Stacking of close-packed layers, with V₂, V₃, V₄, V₅ and V₆

An infinite stack of close-packed layers has each layer in position A, B or C, unlike the one below. Let δₖ be 1 if layers i − k and i have the same position, and 0 otherwise. The energy is the sum over i of w = V₂δ₂ + V₃δ₃ + V₄δ₄ + V₅δ₅ + V₆δ₆. Bound the least energy per layer, E₀, over all sequences, for (V₂, V₃, V₄, V₅, V₆) = (−4, 2, 3, −1, 2), (5, 4, 3, 2, 4) and (3, 5, 4, 5, 1).

Call a layer h if its two neighbours have the same position, and c otherwise. Then δ₂ = 1 after h, δ₃ = 1 after cc, δ₄ = 1 after chc, hch or hhh, δ₅ = 1 after ccch, cchh, chhc, hccc or hhcc and δ₆ = 1 after ccccc, cchcc, chcch, chchh, chhhc, hcchc, hchch, hchhh, hhchc, hhhch or hhhhh. A sequence is a walk v → v′ on 16 states, the last four symbols, and w(x) is the cost of appending x. For any function u, u(v′) − u(v) telescopes, so E₀ ≥ min [w + u(v′) − u(v)] over all steps. Any cycle's mean cost is an upper bound, and the best u reaches the minimum mean cycle.

For (−4, 2, 3, −1, 2), no step is cheaper than appending h to cccc, so E₀ ≥ −4 − 1 = −5. Howard's policy iteration chooses one step p from each state, at first the cheapest. It keeps the best cycle, reroutes the states that miss it, and solves u(v) = w − (cycle mean) + u(v′) along p. The next round takes the steps of least w + u(v′). The table gives each round's p, after rerouting, and its u.

v | w(c) | w(h) | p₁ | u₁ | p₂ | u₂
cccc | 4 | −5 | h | −5 | h | −11/2
ccch | 3 | −5 | h | −2 | h | −11/4
cchc | 4 | −1 | h | 2 | h | 3/2
cchh | −1 | −1 | c | 1 | c | 0
chcc | 1 | −2 | h | −2 | h | −5/2
chch | 3 | −2 | h | 1 | h | 1/4
chhc | 1 | −1 | h | 0 | c | −5/4
chhh | 2 | −1 | h | 2 | h | 9/4
hccc | 2 | −5 | h | −5 | h | −11/2
hcch | 5 | −5 | h | −2 | h | −11/4
hchc | 2 | 1 | h | 4 | c | 7/4
hchh | −1 | 1 | c | 1 | c | 0
hhcc | 1 | −4 | h | −4 | h | −9/2
hhch | 5 | −4 | h | −1 | h | −7/4
hhhc | 1 | 1 | c | −1 | c | −5/4
hhhh | 0 | 1 | c | 1 | c | 1

Gaps are relative to the full range of the energy per layer, from the minimum to the maximum mean cycle, 25/4.
Round 1: repeating (hhc) = 9R gives E₀ ≤ −2. The worst step, hchc → chcc, gives E₀ ≥ 2 − 2 − 4 = −4, a gap of 32%.
Round 2: repeating (cchh) = 12R gives E₀ ≤ −9/4. Take u = u₂. Then no excess Δ = w + u(v′) − u(v) + 9/4 is negative:

v | u | Δ(c) | Δ(h)
cccc | −11/2 | 25/4 | 0
ccch | −11/4 | 19/2 | 0
cchc | 3/2 | 9/4 | 0
cchh | 0 | 0 | 7/2
chcc | −5/2 | 1/4 | 0
chch | 1/4 | 27/4 | 0
chhc | −5/4 | 0 | 3/4
chhh | 9/4 | 3/4 | 0
hccc | −11/2 | 17/4 | 0
hcch | −11/4 | 23/2 | 0
hchc | 7/4 | 0 | 7/4
hchh | 0 | 0 | 11/2
hhcc | −9/2 | 9/4 | 0
hhch | −7/4 | 43/4 | 0
hhhc | −5/4 | 0 | 11/4
hhhh | 1 | 0 | 13/4

Δ vanishes along cchh → chhc → hhcc → hcch → cchh, which repeats (cchh), the polytype 12R with layers ABCACABCBCAB, so E₀ = (2V₂ + V₃ + 3V₅)/4 = −9/4. No other cycle ties. A cheapest fault, …(cchh) chhcchh (cchh)…, pays 3/4 on chhc → hhch. Now vary V₃ alone. As E₀ is concave, certificates at the crossings and limits (not shown) prove the whole table.

a ground state | E₀ | range
(c) = 3C | 2 + V₃ | V₃ ≤ −25/3
(cccchh) = 18R | (3V₃ − 13)/6 | −25/3 ≤ V₃ ≤ −13/3
(ccchh) = 5H | (2V₃ − 13)/5 | −13/3 ≤ V₃ ≤ −1
(cchh) = 12R | (V₃ − 11)/4 | −1 ≤ V₃ ≤ 3
(chh) = 9R | −2 | V₃ ≥ 3

For (5, 4, 3, 2, 4), no step is cheaper than appending c to hhhh, so E₀ ≥ 0.

v | w(c) | w(h) | p₁ | u₁ | p₂ | u₂
cccc | 8 | 7 | h | 0 | h | 0
ccch | 3 | 7 | c | −7/5 | c | −2
cchc | 8 | 8 | c | 6/5 | h | 0
cchh | 2 | 8 | c | −6/5 | c | −2
chcc | 6 | 9 | c | −6/5 | c | 0
chch | 3 | 9 | c | −27/5 | c | −3
chhc | 6 | 8 | c | 12/5 | c | 1
chhh | 4 | 8 | c | 4/5 | h | −1
hccc | 4 | 7 | c | −8/5 | c | −1
hcch | 7 | 7 | c | 13/5 | h | 0
hchc | 4 | 12 | c | −14/5 | c | −1
hchh | 2 | 12 | c | −6/5 | c | −2
hhcc | 6 | 5 | h | 2 | c | 0
hhch | 7 | 5 | h | −9/5 | h | −2
hhhc | 6 | 12 | c | 12/5 | c | 1
hhhh | 0 | 12 | c | −16/5 | c | −4

Gaps are relative to the full range, 7.
Round 1: repeating (hcccc) = 10H gives E₀ ≤ 28/5. The worst step, cchc → chch, gives E₀ ≥ 8 − 27/5 − 6/5 = 7/5, a gap of 60%.
Round 2: repeating (hchcccc) = 7H gives E₀ ≤ 5. Take u = u₂. Then no excess Δ = w + u(v′) − u(v) − 5 is negative:

v | u | Δ(c) | Δ(h)
cccc | 0 | 3 | 0
ccch | −2 | 0 | 2
cchc | 0 | 3 | 0
cchh | −2 | 0 | 4
chcc | 0 | 0 | 4
chch | −3 | 0 | 5
chhc | 1 | 0 | 0
chhh | −1 | 1 | 0
hccc | −1 | 0 | 1
hcch | 0 | 2 | 0
hchc | −1 | 0 | 5
hchh | −2 | 0 | 8
hhcc | 0 | 0 | 0
hhch | −2 | 3 | 0
hhhc | 1 | 0 | 4
hhhh | −4 | 0 | 7

Δ vanishes along hchh → chhc → hhch → hchh, which repeats (chh), the polytype 9R with layers ABCBCACAB, so E₀ = (2V₂ + V₄ + V₅)/3 = 5. Other cycles, such as (cchh) = 12R and (cccchch) = 7H, have no excess either. In all, 14 steps on 13 states lie on such cycles. The largest eigenvalue of their adjacency matrix is the root 1.2207 of x⁴ − x − 1, whose logarithm, 0.199, is the residual entropy per layer. Now vary V₃ alone.

a ground state | E₀ | range
(c) = 3C | 4 + V₃ | V₃ ≤ −2
(cccch) = 10H | (16 + 3V₃)/5 | −2 ≤ V₃ ≤ 1/2
(cccchch) = 7H | (23 + 3V₃)/7 | 1/2 ≤ V₃ ≤ 4
(chh) = 9R | 5 | V₃ ≥ 4

For (3, 5, 4, 5, 1), no step is cheaper than appending c to hhhh, so E₀ ≥ 0.

v | w(c) | w(h) | p₁ | u₁ | p₂ | u₂
cccc | 6 | 8 | h | 2 | h | 2
ccch | 4 | 8 | c | −1 | c | −1
cchc | 6 | 7 | c | 0 | c | 0
cchh | 5 | 7 | c | 1 | h | 0
chcc | 10 | 4 | h | −1 | h | −1
chch | 4 | 4 | c | −2 | c | −2
chhc | 10 | 7 | h | 1 | h | 1
chhh | 1 | 7 | c | −2 | c | −2
hccc | 5 | 8 | c | 2 | c | 2
hcch | 5 | 8 | c | 0 | c | 0
hchc | 5 | 8 | c | −1 | c | −1
hchh | 5 | 8 | c | 1 | c | 1
hhcc | 10 | 3 | h | −2 | h | −2
hhch | 5 | 3 | c | −1 | c | −1
hhhc | 10 | 8 | h | 2 | h | 2
hhhh | 0 | 8 | c | −3 | c | −3

Gaps are relative to the full range, 16/5.
Round 1: repeating (chc) = 6H gives E₀ ≤ 5. The worst step, cchh → chhh, gives E₀ ≥ 7 − 2 − 1 = 4, a gap of 31%.
Round 2: repeating (chc) = 6H gives E₀ ≤ 5. Take u = u₂. Then no excess Δ = w + u(v′) − u(v) − 5 is negative:

v | u | Δ(c) | Δ(h)
cccc | 2 | 1 | 0
ccch | −1 | 0 | 4
cchc | 0 | 0 | 0
cchh | 0 | 1 | 0
chcc | −1 | 8 | 0
chch | −2 | 0 | 2
chhc | 1 | 2 | 0
chhh | −2 | 0 | 1
hccc | 2 | 0 | 0
hcch | 0 | 0 | 3
hchc | −1 | 0 | 2
hchh | 1 | 0 | 0
hhcc | −2 | 9 | 0
hhch | −1 | 0 | 0
hhhc | 2 | 1 | 0
hhhh | −3 | 0 | 3

Δ vanishes along hcch → cchc → chcc → hcch, which repeats (cch), the polytype 6H with layers ABCACB, so E₀ = (V₂ + V₃ + V₄ + 3V₆)/3 = 5. Other cycles, such as (chh) = 9R, (chhh) = 8H and (cchch) = 15R, have no excess either. In all, 12 steps on 10 states lie on such cycles. The largest eigenvalue of their adjacency matrix is the root 1.2207 of x⁴ − x − 1, whose logarithm, 0.199, is the residual entropy per layer. Now vary V₅ alone.

a ground state | E₀ | range
(ccchh) = 5H | (16 + 5V₅)/5 | V₅ ≤ −9/5
(cchh) = 12R | (11 + 3V₅)/4 | −9/5 ≤ V₅ ≤ 7/5
(chh) = 9R | (10 + V₅)/3 | 7/5 ≤ V₅ ≤ 5
(cch) = 6H | 5 | V₅ ≥ 5